Weighted cluster bounds for the spinless t–V model on the square lattice with diagonal bonds at n = 1/5

Spinless fermions move on an infinite two-dimensional lattice. The bond vectors, in the lattice basis, are of two types:
  α (sides): (1,0), (0,1), with t = 1, V = 1
  β (diagonals): (1,1), (1,−1), with t = 0.25, V = 0.25
Each site has eight bonds.

  H = Σ_bonds [−t T_ij + V n_i n_j],

with T_ij = c†_i c_j + h.c. and n_i = c†_i c_i. There are n = 1/5 fermions per site, and e is the ground-state energy per site. How well do clusters of 2 to 14 sites bound e from below?

Bounds are rounded outwards (lower ones down, upper ones up), and a tiny safety margin can shift even round values. Unless stated otherwise, gaps and percentages come from the printed numbers.

Single bonds. Sharing each site's terms equally among its bonds writes H − μ Σ n_i, with μ = −8, as a sum of two-site operators h.
  α, 2 per cell: h = −T_12 + n_1 n_2 + (n_1 + n_2). With N = 0 to 2 fermions the lowest levels are 0, 0 and 3.
  β, 2 per cell: h = −0.25 T_12 + 0.25 n_1 n_2 + (n_1 + n_2). The levels are 0, 0.75 and 2.25.
A cell has ⟨Σ n_i⟩ = 0.2, so e ≥ 2 × (0) + 2 × (0) − 8 × 0.2 = −1.6000.

Upper bounds come from trial states. Uncorrelated sites, filled at random, have energy 0.1. A Hartree–Fock state with about equal densities on all sites gives e ≤ −0.6176. Separate strips holding 17/20 of the bonds, in matrix-product states of bond dimension 50, give e ≤ −0.5724. A gap is the distance from a lower bound to −0.6176, relative to the energy 0.1 + 0.6176 = 0.7176 gained over the uncorrelated sites.

Anderson's clusters. Averaging a ground state over the lattice's symmetries keeps its energy and gives equivalent terms equal means. So if a cluster operator h has the same total coefficient, for each type of term, as one cell of H − μ Σ n_i, then e − 0.2μ = ⟨h⟩, which is at least the lowest level λ of h over all sectors of particle number. Each bound has its own best μ, and a cluster's means refer to a mixture of the lowest states of h with the right density. The table gives the lower bound on e when each total is shared equally, and when the shares are optimized. Sites are named by position, so 10 is the site at (1,0).
row | sites | shape | bonds | largest sector | equal weights | optimized | gap | seconds
(a) | 00 01 10 | triangle | 2α 1β | 3 | −1.0117 | −1.0001 | 53% | <0.1
(b) | 00 01 10 11 | complete graph | 4α 2β | 6 | −1.0001 | −1.0001 | 53% | <0.1
(c) | 00 01 02 10 11 | five triangles | 5α 3β | 10 | −1.0499 | −1.0001 | 53% | <0.1
(d) | 00 01 02 10 11 12 | eight triangles | 7α 4β | 20 | −0.9053 | −0.8681 | 35% | <0.1
(e) | 01 02 10 11 12 20 21 | ten triangles | 8α 6β | 35 | −0.8707 | −0.8049 | 26% | 0.2
(f) | 00 01 02 10 11 12 21 | ten triangles | 8α 6β | 35 | −0.8386 | −0.7930 | 24% | 0.2
(g) | 00 01 02 10 11 12 20 21 | 13 triangles | 10α 7β | 70 | −0.8071 | −0.7526 | 19% | 0.3
(h) | 00 01 02 10 11 12 20 21 22 | 16 triangles | 12α 8β | 126 | −0.7514 | −0.7221 | 15% | 0.2
(i) | 01 02 03 10 11 12 13 21 22 23 | 18 triangles | 13α 10β | 252 | −0.7819 | −0.7125 | 13% | 1
(j) | 00 01 02 03 10 11 12 13 20 21 22 23 | 24 triangles | 17α 12β | 924 | −0.7671 | −0.7058 | 12% | 1
(k) | 01 02 03 10 11 12 13 20 21 22 23 30 31 32 | 30 triangles | 20α 16β | 3432 | −0.7622 | −0.6937 | 11% | 6
With equal weights (c), (i), (j) and (k) each lose to some smaller cluster. Optimized, (h) with 9 sites beats every equal-weight row.

Number the sites as listed, from 1. Row (a) has bonds α 12 13, β 23. Its optimized weights, at μ = −5, round to
  h = −2(T_12 + T_13)/2 − 0.5 T_23 + 2(n_1 n_2 + n_1 n_3)/2 + 0.5 n_2 n_3 + 2 n_1 + 3(n_2 + n_3)/2.
With 0, 1, 2, … fermions the lowest levels are about 0.000, 0.000, 2.65, 7.50. The proved minimum gives e ≥ −0.0001 − 5 × 0.2 = −1.0001.

Row (d) has bonds α 12 14 23 25 36 45 56, β 15 24 26 35. Its optimized weights, at μ = −0.86, round to
  h = −1.7(T_12 + T_23 + T_45 + T_56)/4 − 0.29(T_14 + T_36)/2 − 0.01 T_25 − 0.5(T_15 + T_24 + T_26 + T_35)/4 + 1.1(n_1 n_2 + n_2 n_3 + n_4 n_5 + n_5 n_6)/4 + 0.24(n_1 n_4 + n_3 n_6)/2 + 0.66 n_2 n_5 + 0.5(n_1 n_5 + n_2 n_4 + n_2 n_6 + n_3 n_5)/4 + 0.29(n_1 + n_3 + n_4 + n_6)/4 + 0.57(n_2 + n_5)/2.
The levels are about 0.00, −0.696, −0.697, −0.61, −0.18, 1.26, 3.36. The proved minimum gives e ≥ −0.6974 − 0.86 × 0.2 = −0.8694. A separate certificate, not shown, has less rounded coefficients, and its own minimum over all particle numbers gives −0.8681.

Row (h) has bonds α 12 14 23 25 36 45 47 56 58 69 78 89, β 15 24 26 35 48 57 59 68. In its certificate, at μ = −1.29, h is the sum over rows of the coefficient times the average of the operators.
operators | equal share | mean at equal shares (uncertified) | optimized coefficient, rounded
T_ij on α bonds, total −2:
  T_12, T_14, T_23, T_36, T_47, T_69, T_78, T_89 | 2/3 | 0.33 | −0.43
  T_25, T_45, T_56, T_58 | 1/3 | 0.33 | −1.57
T_ij on β bonds, total −0.5:
  T_15, T_35, T_57, T_59 | 1/2 | 0.24 | −0.73
  T_24, T_26, T_48, T_68 | 1/2 | 0.25 | 0.23
n_i n_j on α bonds, total 2:
  n_1 n_2, n_1 n_4, n_2 n_3, n_3 n_6, n_4 n_7, n_6 n_9, n_7 n_8, n_8 n_9 | 2/3 | 0.005 | 0.26
  n_2 n_5, n_4 n_5, n_5 n_6, n_5 n_8 | 1/3 | 0.02 | 1.74
n_i n_j on β bonds, total 0.5:
  n_1 n_5, n_3 n_5, n_5 n_7, n_5 n_9 | 1/2 | 0.02 | 0.45
  n_2 n_4, n_2 n_6, n_4 n_8, n_6 n_8 | 1/2 | 0.02 | 0.05
n_i, total 1.29:
  n_1, n_3, n_7, n_9 | 4/9 | 0.17 | 0.1
  n_2, n_4, n_6, n_8 | 4/9 | 0.22 | 0.09
  n_5 | 1/9 | 0.22 | 1.1
The levels are about 0.00, −0.465, −0.464, −0.463, −0.456, −0.38, −0.19, 0.01, 0.25, 3.79. The proved minimum gives e ≥ −0.4650 − 1.29 × 0.2 = −0.7230. A separate certificate with less rounded coefficients gives −0.7221. Equal weights let ⟨n_5⟩ exceed ⟨n_1⟩ by 0.05, and the optimum brings both to about 0.20.

Reweighting (h) gains 0.0293, or 22% of its gap at equal weights. By the unrounded bounds of separate runs, reweighting only n_i n_j gives 35% of that gain, only n_i gives 15% and only T_ij gives under 1%. Reweighting all but n_i n_j gives 74%, all but n_i gives 40% and all but T_ij gives 40%.

The gap 0.1045 of (h) splits among the terms of H by the difference of their uncertified means:
term | coefficient per site | mean in the bound | in the best trial state | part of the gap
T_ij on α bonds | −2 | 0.319 | 0.287 | 0.064
T_ij on β bonds | −0.5 | 0.239 | 0.196 | 0.022
n_i n_j on α bonds | 2 | 0.011 | 0.019 | 0.016
n_i n_j on β bonds | 0.5 | 0.025 | 0.030 | 0.003

Result: −0.6937 ≤ e ≤ −0.6176, a gap of 11%. The lower bound comes from row (k), by a separate certificate that is not shown.